Lowest energy at 2 flux quanta per cell in a rectangular lattice with plane group p2gg

A spinless charge in the infinite plane has H = (−i∇ − A)² + V, with

V = 0.8 C₁ + 0.4 C₂
C₁ = cos x cos y
C₂ = sin 2x sin y

The coordinates are the phases bᵢ·r of the cell's reciprocal basis, so ∇² = ∂x² + 0.5∂y², with energies in units of ħ²b₁²/2m. Reciprocal vectors G = (h, j) have integer entries, and |G|² = h² + 0.5j². Lengths are in units of 1/b₁. The field B = curl A is uniform, and B times the cell's area is 2π × 2. Bound the bottom E₀ of the spectrum.

Bounds are rounded outwards (lower ones down, upper ones up) unless marked ≈, and the factors exp(−X/2) and √(1 − exp(−X)) below are rounded up. Percentages come from the printed numbers.

The cell's area is 4π²/√0.5, so B ≈ 0.2250791, and without V the Landau levels are (2n + 1)B. Term by term V ≥ −(0.8×1 + 0.4×1) = −1.2, and subdividing the cell proves V ≥ v = −0.801. Hence E₀ ≥ B + v ≥ −0.576. By the diamagnetic inequality, E₀ is also at least its value with no field, which plane waves put above −0.113. To mix the two, let K = (−i∇ − A)² ≥ B and write H = 0.4K + (0.6K + V). The bracket is at least the bottom of −0.6∇² + V, which plane waves put above −0.179. So E₀ ≥ 0.4B − 0.179 ≥ −0.089, better than either.

Let P project on the lowest Landau level. It turns a wave exp(iG·r) into exp(−X/2) times a unitary, with X = |G|²/2B. These are the waves of V and V²:

wave | G² | sum of coefficients' sizes ≤ | X | exp(−X/2) ≤
C₁ | 1.5 | 1 | 3.3322 | 0.189
C₂ | 4.5 | 1 | 10.0 | 0.007
C₃ = cos 2y | 2 | 1 | 4.44 | 0.109
C₄ = sin x sin 2y | 3 | 1 | 6.66 | 0.036
C₅ = cos 2x | 4 | 1 | 8.89 | 0.012
C₆ = cos 2x cos 2y | 6 | 1 | 13.3 | 0.002
C₇ = sin 3x sin 2y | 11 | 1 | 24.4 | 0.001
C₈ = cos 4x | 16 | 1 | 35.5 | 0.001
C₉ = cos 4x cos 2y | 18 | 1 | 40.0 | 0.001

So ‖PVP‖ ≤ 0.8×0.189 + 0.4×0.007 = 0.154. Each wave leaks out of the level with amplitude √(1 − exp(−X)), so the squared coupling to higher levels is at most (0.8×0.982 + 0.4×1)² ≤ 1.406. It's also at most ‖PV²P‖, and
V² = 0.2 + 0.12 C₃ + 0.16 C₄ + 0.16 C₅ + 0.16 C₆ + 0.16 C₇ − 0.04 C₈ + 0.04 C₉
makes that at most 0.2 + 0.12×0.109 + 0.16×0.036 + 0.16×0.012 + 0.16×0.002 + 0.16×0.001 + 0.04×0.001 + 0.04×0.001 ≤ 0.222. The two blocks of H are at least B − 0.154 ≥ 0.0710 and 3B + v ≥ −0.1258. The 2×2 matrix with that diagonal and squared coupling 0.222 gives E₀ ≥ −0.509, which is no improvement. From above, the level's Gaussian state damps each wave by exp(−X). Centred at (0, 1)π, where C₁ ≈ −1.00 and C₂ ≈ 0, it gives E₀ ≤ 0.197.

The unitaries for (1, 0) and (0, 1) commute up to exp(±2πi × 1/2), so they reduce to 2×2 clock and shift matrices, times phases exp(iθ₁) and exp(iθ₂). Now let P keep N levels. At each θ, Ritz's method gives an upper bound. Any E < (2N + 1)B + v is a lower one if no eigenvalue falls below it on subtracting [PV²P − (PVP)²]/[(2N + 1)B + v − E] (Schur). The best state's energy is stationary in θ, so a grid of half-spacing δ misses it by at most ½Σ|V(G)|(|h| + |j|)²δ² ≈ 3.40δ², an allowance that the lower bounds include.

N | (2N + 1)B + v | E₀ ≥ | E₀ ≤ | width/(B − E₀) | allowance for θ | time
1 | −0.13 | −0.459 | 0.074 | 235% | 0.0029 | 2.6 s
2 | 0.32 | −0.227 | 0.074 | 133% | 0.0029 | 1.4 s
4 | 1.22 | −0.060 | 0.053 | 50% | 0.0029 | 0.9 s
8 | 3.03 | −0.007 | 0.006 | 5.7% | 0.00032 | 2.3 s
32 | 13.83 | −0.001490 | −0.001446 | 0.019% | 3.6×10⁻⁵ | 10 s

So −0.001490 ≤ E₀ ≤ −0.001446, and the lattice lowers the energy by between 0.226525 and 0.226570. The lowest level's upper bound alone finds 67% of the proved 0.226525. At other fields:

flux quanta | B | E₀ | B − E₀
0 | 0 | [−0.113, −0.112] | [0.112, 0.113]
1 | 0.1125 | [−0.050, −0.032] | [0.144, 0.163]
2 | 0.2250791 | [−0.001490, −0.001446] | [0.226525, 0.226570]
4 | 0.4502 | [0.142, 0.144] | [0.306, 0.309]